Confining the equilibrium size of ¹Σg⁺ in two electrons on four charges 1/3 (line with spacings R, 2R and R)

Two electrons move in the continuum around fixed point charges: X(1), X(2), X(3) and X(4) lie on a line in that order, with spacings R, 2R and R. In atomic units Ĥ = h₁ + h₂ + 1/r₁₂ + C/R, with h = −∇²/2 − (1/3)/r_X(1) − (1/3)/r_X(2) − (1/3)/r_X(3) − (1/3)/r_X(4). Here C/R is the centres' exact repulsion, so C is 2·(1/9)/1 + (1/9)/2 + 2·(1/9)/3 + (1/9)/4 ≈ 0.380. The point group is D∞h, of whose rotations about the z axis only multiples of 45° are used to sort the states. E(R) is the lowest level in ¹Σg⁺ (totally symmetric). Where is its minimum, with the shape held fixed?

Bounds are rounded outwards (lower ones down, upper ones up), C is rounded down in the bound for small R, and each chord's constant term comes from its rounded slope. Gaps and percentages come from the printed numbers, and the gaps are rounded up.

At each size, h is replaced by certified lower bounds on its levels, and 1/r₁₂ by the smaller (Q r₁₂ Q)⁻¹ on a set Q of orbital pairs. That is Bazley's lower bound on E, and it also gives a ρ below the next level. A normalized ψ of K correlated Gaussians gives the upper bound λ, with residual r = (Ĥ − λ)ψ. For a shift c that makes Ĥ + c positive, (Ĥ − E)(Ĥ − ρ)/(Ĥ + c) ≥ 0. This weighted form of Temple's inequality puts E within the gap μ(ρ + c)/(ρ − λ) of λ, for a certified μ ≥ ⟨r|(Ĥ + c)⁻¹|r⟩, rounded up far enough to cover the rounding of λ. An uncertified scan with a small basis locates the well and guides the choice of sizes. At R = 1.85, where ρ = −0.181 and c = 0.795:

K | λ | weighted gap
8 | −0.2467 | 0.00313·0.614/0.0657 ≤ 0.0293
16 | −0.24790 | 0.000595·0.614/0.06690 ≤ 0.00547
32 | −0.248108 | 9.43×10⁻⁵·0.614/0.067108 ≤ 0.000863
64 | −0.2481392 | 1.04×10⁻⁵·0.614/0.0671392 ≤ 0.0000952
128 | −0.24814267 | 8.50×10⁻⁷·0.614/0.06714267 ≤ 0.00000778
256 | −0.248142941 | 1.04×10⁻⁷·0.614/0.067142941 ≤ 0.000000952

The well's lowest upper bound is U = −0.248142941, at R = 1.85. Other sizes, each with its own c, can do with fewer Gaussians where they lie well above that:

R | Bazley | ρ | K | λ | weighted gap | best lower bound L | seconds
0.45 | 0.0172 | 0.140 | 8 | 0.0273 | 0.00269·1.567/0.1127 ≤ 0.0375 | 0.0172 | 18
0.95 | −0.2220 | −0.132 | 32 | −0.215696 | 7.42×10⁻⁵·1.079/0.083696 ≤ 0.000957 | −0.216653 | 17
1.4 | −0.2474 | −0.170 | 64 | −0.2443038 | 9.64×10⁻⁶·0.739/0.0743038 ≤ 0.0000959 | −0.2443997 | 20
1.63 | −0.2496 | −0.176 | 128 | −0.24747076 | 8.09×10⁻⁷·0.672/0.07147076 ≤ 0.00000761 | −0.24747837 | 32
1.74 | −0.2497 | −0.176 | 128 | −0.24800050 | 7.78×10⁻⁷·0.646/0.07200050 ≤ 0.00000699 | −0.24800749 | 35
1.795 | −0.2499 | −0.177 | 256 | −0.24811263 | 1.19×10⁻⁷·0.632/0.07111263 ≤ 0.00000106 | −0.24811369 | 87
1.821 | −0.2498 | −0.177 | 256 | −0.248136357 | 9.90×10⁻⁸·0.635/0.071136357 ≤ 0.000000884 | −0.248137241 | 83
1.832 | −0.2496 | −0.177 | 256 | −0.248141236 | 1.01×10⁻⁷·0.636/0.071141236 ≤ 0.000000903 | −0.248142139 | 88
1.85 | −0.2498 | −0.181 | 256 | −0.248142941 | 1.04×10⁻⁷·0.614/0.067142941 ≤ 0.000000952 | −0.248143893 | 89
1.858 | −0.2497 | −0.181 | 256 | −0.248141290 | 7.97×10⁻⁸·0.615/0.067141290 ≤ 0.000000731 | −0.248142021 | 86
1.869 | −0.2498 | −0.181 | 256 | −0.248136657 | 9.11×10⁻⁸·0.616/0.067136657 ≤ 0.000000836 | −0.248137493 | 93
1.895 | −0.2495 | −0.181 | 256 | −0.248115335 | 8.02×10⁻⁸·0.619/0.067115335 ≤ 0.000000740 | −0.248116075 | 88
1.95 | −0.2493 | −0.181 | 128 | −0.24802554 | 8.49×10⁻⁷·0.605/0.06702554 ≤ 0.00000767 | −0.24803321 | 28
2.07 | −0.2489 | −0.180 | 128 | −0.24765217 | 7.51×10⁻⁷·0.597/0.06765217 ≤ 0.00000663 | −0.24765880 | 33
2.35 | −0.2469 | −0.178 | 64 | −0.2460770 | 8.91×10⁻⁶·0.541/0.0680770 ≤ 0.0000709 | −0.2461479 | 22
3 | −0.2406 | −0.173 | 16 | −0.23991 | 0.000416·0.501/0.06691 ≤ 0.00312 | −0.2406 | 17
5.5 | −0.2087 | −0.151 | 8 | −0.20777 | 0.00156·0.37/0.05677 ≤ 0.01017 | −0.2087 | 14
12 | −0.1560 | −0.144 | 8 | −0.1544 | 0.00233·0.355/0.0104 ≤ 0.0796 | −0.1560 | 16

Scaling lengths by R turns R²Ĥ into a kinetic energy plus R times a fixed potential, so R²E is concave and lies above its chords. Between sizes a and b, R²(E − U) is therefore at least its own chord less |U|(R − a)(b − R). Give each size with L > U the reach w = R√((L − U)/|U|), rounded down. By Cauchy–Schwarz, E stays above U between two sizes whose reaches add up to more than the step between them:

R | L − U | w | w + next w, against the step
0.45 | 0.265342941 | 0.465 | 0.803 > 0.5
0.95 | 0.031489941 | 0.338 | 0.509 > 0.45
1.4 | 0.003743241 | 0.171 | 0.2553 > 0.23
1.63 | 0.000664571 | 0.0843 | 0.1249 > 0.11
1.74 | 0.000135451 | 0.0406 | 0.06 > 0.055
1.795 | 0.000029251 | 0.0194 | 0.02812 > 0.026
1.821 | 0.000005700 | 0.00872 | 0.01201 > 0.011
1.832 | 0.000000802 | 0.00329 | —
1.85 | −0.000000952 | no reach | —
1.858 | 0.000000920 | 0.00357 | 0.01232 > 0.011
1.869 | 0.000005448 | 0.00875 | 0.02845 > 0.026
1.895 | 0.000026866 | 0.0197 | 0.0607 > 0.055
1.95 | 0.000109731 | 0.041 | 0.1324 > 0.12
2.07 | 0.000484141 | 0.0914 | 0.3014 > 0.28
2.35 | 0.001995041 | 0.21 | 0.733 > 0.65
3 | 0.007542941 | 0.523 | 2.713 > 2.5
5.5 | 0.039442941 | 2.19 | 9.5 > 6.5
12 | 0.092142941 | 7.31 | —

For small R, uniting the centres and dropping the electrons' repulsion (1s², charge 4/3) gives E ≥ −16/9 + 0.3796/R, which is at least 0.12 up to R = 0.2. Its reach there is 0.243, and 0.708 > 0.25 joins it to R = 0.45. For large R, the lowest level of h is above −0.1090 at R = 12 and never falls on stretching (Lieb and Simon), so from there on E ≥ −0.2180 > U. Over all R, then, E is lowest between R = 1.832 and 1.858 (±0.70%). The chords there, rounded down to R²E ≥ 0.841614317 − 0.913992860R and 0.851450561 − 0.919309749R, keep E above −0.24814899 and −0.24814431, so that minimum is in [−0.24814899, −0.248142941]. The minimum is between 0.137031829 and 0.13703788 below separated centres with one 1s electron on a charge 1/3 and one 1s electron on another charge 1/3 (−1/18 − 1/18 = −1/9), a depth known to ±0.0022%. Other ways of breaking up, or of changing shape, may lie lower. Bazley's bounds alone first exceed U at R = 1.4 and 2.35, going outwards.